Fermions at fillings 1/3, 4/9 and 2/3 of the lowest Landau level, with V₁ = 1, V₃ = 0.5 and V₅ = 0.5

Spin-polarized fermions on the infinite plane are confined to the lowest Landau level, with ν particles per flux quantum. A pair with relative angular momentum m costs Vₘ, with V₁ = 1, V₃ = 0.5 and V₅ = 0.5, and all others zero. We bound e, the least energy per particle, in this projected model.

Bounds are rounded outwards: lower ones down, and upper ones (the trial states' energies) up. Gaps and percentages come from the printed numbers.

The guiding centres Rⱼ have a structure factor s = ⟨|Σⱼ exp(ik·Rⱼ)|²⟩/N ≥ 0, averaged over angles and without the mean density's peak. Write x = k² and [f] = ∫s f exp(−x/2) dx. A particle has on average aₘ = 2ν − 2(−1)ᵐ + [Lₘ] ≥ 0 partners of relative angular momentum m, with Laguerre's Lₘ(x). The statistics make aₘ = 0 for even m. Pairs of holes can't be negative in number either, so aₘ ≥ 8 − 4/ν for odd m. With U = L₁ + 0.5L₃ + 0.5L₅ = 2 − 5x + (13/4)x² − (11/12)x³ + (5/48)x⁴ − (1/240)x⁵, e = ½ΣVₘaₘ = 2ν + 2 + [U]/2. Since s ≥ 0, any W ≤ U has [W] ≤ [U]. A certificate is a W whose moment the constraints bound from below. Interval arithmetic proves each inequality for all x > 0.

Those are the pair constraints. For three-fermion operators O, ⟨O†O + OO†⟩ ≥ 0 gives matrix conditions on the same unknowns. T2 is for a pair with odd m and a hole with angular momentum j about it, up to some m + j. Its diagonal is aₘ/4 + [ψ] ≥ 1, where ψ = 2(i!/(i + l)!) xˡ Lᵢ⁽ˡ⁾(x)² exp(−x/2), i = min(m, j) and l = |m − j|. T1 is for three particles, up to some total angular momentum, and starts with 3a₁ + a₃ ≥ 16 − 16/(3ν).

ν = 1/3. Use T2 for m = 3 and j = 3, with ψ = 2(1 − 3x + (3/2)x² − (1/6)x³)² exp(−x/2).
W = −1.65L₀ − 0.765L₂ + 0.053L₃ − 0.353L₄ + 0.306L₅ − 0.077L₆ + 0.212ψ = −2.486 + 1.715x − 0.819x²/2 − 0.161x³/6 + 0.022x⁴/24 + 0.156x⁵/120 − 0.077x⁶/720 + 0.212ψ ≤ U

x | 0.5 | 1 | 1.7 | 4 | 5.9 | 8.1 | 15
U | 0.204 | −0.567 | −0.800 | −2.267 | −6.198 | −9.301 | −326
W | −1.727 | −1.091 | −0.800 | −2.455 | −6.203 | −9.314 | −327

So [W] = −6.196 + 4.972ν + 0.306a₅ + 0.212(a₃/4 + [ψ] − 1), and e ≥ 8/3 − 851/375 = 149/375.

ν = 4/9. Use T2 for m = 1 and j = 6, with ψ = (1/360)x⁵(6 − x)² exp(−x/2). The optimum with pair constraints alone violates it, with a₁/4 + [ψ] = 0.941.
W = −1.765L₀ + 0.163L₁ − 0.918L₂ − 0.627L₄ + 0.1L₅ − 0.158L₆ + 0.652ψ = −3.205 + 4.629x − 6.05x²/2 + 4.668x³/6 − 2.497x⁴/24 + 0.848x⁵/120 − 0.158x⁶/720 + 0.652ψ ≤ U

x | 0.5 | 1 | 1.5 | 2 | 4 | 6.3 | 8 | 15
U | 0.204 | −0.567 | −0.786 | −0.800 | −2.267 | −6.975 | −9.200 | −326
W | −1.554 | −0.893 | −0.786 | −0.934 | −2.590 | −6.983 | −9.209 | −327

So [W] = −6.81 + 6.41ν + 0.1a₅ + 0.652(a₁/4 + [ψ] − 1), and e ≥ 26/9 − 713/360 = 109/120.

ν = 2/3.
W = −1.84L₀ − 0.67L₂ + 0.17L₃ − 0.17L₄ + 0.5L₅ = −2.01 − 0.99x + 3.82x²/2 − 4.49x³/6 + 2.33x⁴/24 − 0.5x⁵/120 ≤ U

x | 0.5 | 1 | 2.5 | 4 | 7 | 9.5 | 15
U | 0.204 | −0.567 | −0.848 | −2.267 | −8.092 | −12.08 | −326
W | −2.115 | −1.745 | −0.855 | −2.717 | −8.960 | −12.30 | −362

So [W] = −2.68 + 0.17(a₃ − 2) + 0.5(a₅ − 2), and e ≥ 10/3 − 1.34 = 299/150.

Upper bounds come from Hartree–Fock states. Uniform occupation gives 2νΣVₘ, and each density wave adds its direct energy less its exchange. Laughlin's 1/p state has aₘ = 0 for m < p, so its energy is at most the largest that the constraints then allow.

State | ν = 1/3 | ν = 4/9 | ν = 2/3
uniform occupation | 1.334 | 1.778 | 2.667
stripes | 0.895 (period 5.6) | 1.416 (period 5.5) | 2.448 (period 5.6)
triangular Wigner crystal | 1.009 | 1.508 | 2.505 (of holes)
triangular crystal of 2-particle bubbles | 0.884 | 1.426 | 2.442 (of holes)
triangular crystal of 3-particle bubbles | 1.017 | 1.417 | 2.509 (of holes)
Laughlin fluid | 1.353 (1/3) | – | –
domains of Laughlin's 1/3 and 2/3 | – | 2.015 | 2.677

Optimized lower bounds follow, first from the pair constraints up to a given m, and last with one group of them left out.

Constraints | ν = 1/3 | ν = 4/9 | ν = 2/3 | Time
m ≤ 5 | 0 | 0.456 | 1.999 | 0.03 s
m ≤ 7 | 0.374 | 0.881 | 2.187 | 0.03 s
m ≤ 11 | 0.392 | 0.883 | 2.196 | 0.05 s
m ≤ 15 | 0.410 | 0.901 | 2.205 | 0.07 s
m ≤ 19 | 0.417 | 0.908 | 2.208 | 0.1 s
pairs and T1 to 15 | 0.417 | 1.016 | 2.208 | 0.2 s
pairs and T2 to 4 | 0.417 | 0.908 | 2.208 | 0.1 s
pairs and T2 to 10 | 0.494 | 1.058 | 2.247 | 0.3 s
pairs and T1 to 15 and T2 to 16 | 0.569 | 1.134 | 2.284 | 1.3 s
m ≤ 19 without aₘ ≥ 0 | 0.139 | 0.783 | 2.208 | –
m ≤ 19 without hole pairs | – | – | 2.070 | –

With gaps relative to the best trial energy:
At ν = 1/3, 0.569 ≤ e ≤ 0.884 (36%); T1 and T2 close 33% of the gap that pairs leave.
At ν = 4/9, 1.134 ≤ e ≤ 1.416 (20%); T1 and T2 close 44% of the gap that pairs leave.
At ν = 2/3, 2.284 ≤ e ≤ 2.442 (6.5%); T1 and T2 close 32% of the gap that pairs leave.

The first amplitudes at the relaxations' optima are uncertified, and 0 means under 0.0005.

m | 1 | 3 | 5 | 7
ν = 1/3: aₘ with pair constraints | 0.58 | 0.52 | 0 | 5.60
with T1 and T2 | 0.72 | 0.85 | 0 | 3.34
in the best trial state | 1.04 | 0.38 | 1.08 | 1.63
ν = 4/9: aₘ with pair constraints | 1.11 | 1.41 | 0 | 5.70
with T1 and T2 | 1.34 | 1.32 | 0.54 | 3.37
in the best trial state | 1.48 | 1.07 | 1.64 | 2.12
ν = 2/3: aₘ with pair constraints | 2.29 | 2.26 | 2.00 | 4.80
with T1 and T2 | 2.36 | 2.42 | 2.00 | 3.67
in the best trial state | 2.52 | 2.19 | 2.54 | 2.81